Squares of differential operators for a quartic dispersion

(a) On the line, with p = −i d/dx, let H = p⁴ + 2px²p + (1/2)p² + (1/2)x⁴ − (1/2)x². Enclose E₀, the infimum of ⟨H⟩.
(b) As in (a), with H = p⁴ + 2px²p + p² + (1/2)x⁴ − (1/2)x².
(c) As in (a), with H = p⁴ + 2px²p + 6p² + (1/2)x⁴ − (1/2)x².

Bounds are rounded outwards (lower ones down, upper ones up). Gaps and percentages come from the rounded numbers as printed.

(a) H is real, so take ψ real. Products are reduced by parts: ∫fψψ′ = −½∫f′ψ², ∫fψ′ψ″ = −½∫f′ψ′² and ∫fψψ″ = ∫(½f″ψ² − fψ′²).

The squares
  ‖ψ″ − (7/10)x²ψ + (9/10)ψ‖² = ⟨p⁴ + (7/5)px²p − (9/5)p² + (49/100)x⁴ − (63/50)x² − 59/100⟩
  (1/100)‖x²ψ − 2ψ‖² = ⟨(1/100)x⁴ − (1/25)x² + 1/25⟩
  (3/5)‖xψ′‖² = ⟨(3/5)px²p⟩
  (23/10)‖ψ′ + (27/46)xψ‖² = ⟨(23/10)p² + (729/920)x² − 27/20⟩
  (7/920)‖xψ‖² = ⟨(7/920)x²⟩
add up to ⟨H − 19/10⟩, so E₀ ≥ 19/10 = 1.9.

Mixing xψ′ into the squares does better:
  ‖ψ″ + (7/10)x²ψ + (11/6)xψ′ + (5/6)ψ‖² = ⟨p⁴ + (353/180)px²p − (7/2)p² + (49/100)x⁴ − (161/60)x² + 17/30⟩
  (1/100)‖x²ψ + (5/3)xψ′ − (5/3)ψ‖² = ⟨(1/36)px²p + (1/100)x⁴ − (1/12)x² + 1/18⟩
  (1/90)‖xψ′‖² = ⟨(1/90)px²p⟩
  4‖ψ′ + (3/4)xψ‖² = ⟨4p² + (9/4)x² − 3⟩
  (1/60)‖xψ‖² = ⟨(1/60)x²⟩
These add up to ⟨H − 107/45⟩, so E₀ ≥ 107/45 > 2.377.

The state e^(−3x²/8) has ⟨p⁴⟩ = 27/64, ⟨px²p⟩ = 3/4, ⟨p²⟩ = 3/8, ⟨x⁴⟩ = 4/3 and ⟨x²⟩ = 2/3, so E₀ ≤ 27/64 + 3/2 + 3/16 + 2/3 − 1/3 = 469/192 < 2.443.

So 2.377 ≤ E₀ ≤ 2.443, a gap of 4.2% of the height above the least value of H's Weyl symbol (1.56). Numerically (uncertified) E₀ ≈ 2.4354. On the same scale the lower bounds 1.900 and 2.377 miss it by 34% and 3.7%, and the upper by 0.49%.

(b) The squares
  ‖ψ″ − (7/10)x²ψ + (14/15)ψ‖² = ⟨p⁴ + (7/5)px²p − (28/15)p² + (49/100)x⁴ − (98/75)x² − 119/225⟩
  (1/100)‖x²ψ − (4/3)ψ‖² = ⟨(1/100)x⁴ − (2/75)x² + 4/225⟩
  (3/5)‖xψ′‖² = ⟨(3/5)px²p⟩
  (43/15)‖ψ′ + (23/43)xψ‖² = ⟨(43/15)p² + (529/645)x² − 23/15⟩
  (17/1290)‖xψ‖² = ⟨(17/1290)x²⟩
add up to ⟨H − 92/45⟩, so E₀ ≥ 92/45 > 2.044.

Mixing xψ′ into the squares does better:
  ‖ψ″ + (7/10)x²ψ + (11/6)xψ′ + (4/5)ψ‖² = ⟨p⁴ + (353/180)px²p − (103/30)p² + (49/100)x⁴ − (273/100)x² + 43/75⟩
  (1/100)‖x²ψ + (5/3)xψ′ + (2/3)ψ‖² = ⟨(1/36)px²p + (1/100)x⁴ − (11/300)x² − 1/150⟩
  (1/90)‖xψ′ − ψ‖² = ⟨(1/90)px²p + 1/45⟩
  (133/30)‖ψ′ + (5/7)xψ‖² = ⟨(133/30)p² + (95/42)x² − 19/6⟩
  (1/210)‖xψ‖² = ⟨(1/210)x²⟩
These add up to ⟨H − 116/45⟩, so E₀ ≥ 116/45 > 2.577.

The state e^(−x²/3) has ⟨p⁴⟩ = 1/3, ⟨px²p⟩ = 3/4, ⟨p²⟩ = 1/3, ⟨x⁴⟩ = 27/16 and ⟨x²⟩ = 3/4, so E₀ ≤ 1/3 + 3/2 + 1/3 + 27/32 − 3/8 = 253/96 < 2.636.

So 2.577 ≤ E₀ ≤ 2.636, a gap of 3.4% of the height above the least value of H's Weyl symbol (1.74). Numerically (uncertified) E₀ ≈ 2.6186. On the same scale the lower bounds 2.044 and 2.577 miss it by 33% and 2.4%, and the upper by 1.0%.

(c) The squares
  ‖ψ″ − (7/10)x²ψ + (11/10)ψ‖² = ⟨p⁴ + (7/5)px²p − (11/5)p² + (49/100)x⁴ − (77/50)x² − 19/100⟩
  (1/100)‖x²ψ − 3ψ‖² = ⟨(1/100)x⁴ − (3/50)x² + 9/100⟩
  (3/5)‖xψ′‖² = ⟨(3/5)px²p⟩
  (41/5)‖ψ′ + (15/41)xψ‖² = ⟨(41/5)p² + (45/41)x² − 3⟩
  (1/410)‖xψ‖² = ⟨(1/410)x²⟩
add up to ⟨H − 31/10⟩, so E₀ ≥ 31/10 = 3.1.

Mixing xψ′ into the squares does better:
  ‖ψ″ + (7/10)x²ψ + (11/6)xψ′ + (8/15)ψ‖² = ⟨p⁴ + (353/180)px²p − (29/10)p² + (49/100)x⁴ − (931/300)x² + 53/75⟩
  (1/100)‖x²ψ + (5/3)xψ′ − (2/3)ψ‖² = ⟨(1/36)px²p + (1/100)x⁴ − (19/300)x² + 7/450⟩
  (1/90)‖xψ′ + 3ψ‖² = ⟨(1/90)px²p + 1/15⟩
  (89/10)‖ψ′ + (146/267)xψ‖² = ⟨(89/10)p² + (10658/4005)x² − 73/15⟩
  (22/4005)‖xψ‖² = ⟨(22/4005)x²⟩
These add up to ⟨H − 367/90⟩, so E₀ ≥ 367/90 > 4.077.

The state e^(−x²/4) has ⟨p⁴⟩ = 3/16, ⟨px²p⟩ = 3/4, ⟨p²⟩ = 1/4, ⟨x⁴⟩ = 3 and ⟨x²⟩ = 1, so E₀ ≤ 3/16 + 3/2 + 3/2 + 3/2 − 1/2 = 67/16 < 4.188.

So 4.077 ≤ E₀ ≤ 4.188, a gap of 3.4% of the height above the least value of H's Weyl symbol (3.29). Numerically (uncertified) E₀ ≈ 4.1616. On the same scale the lower bounds 3.100 and 4.077 miss it by 32% and 2.6%, and the upper by 0.80%.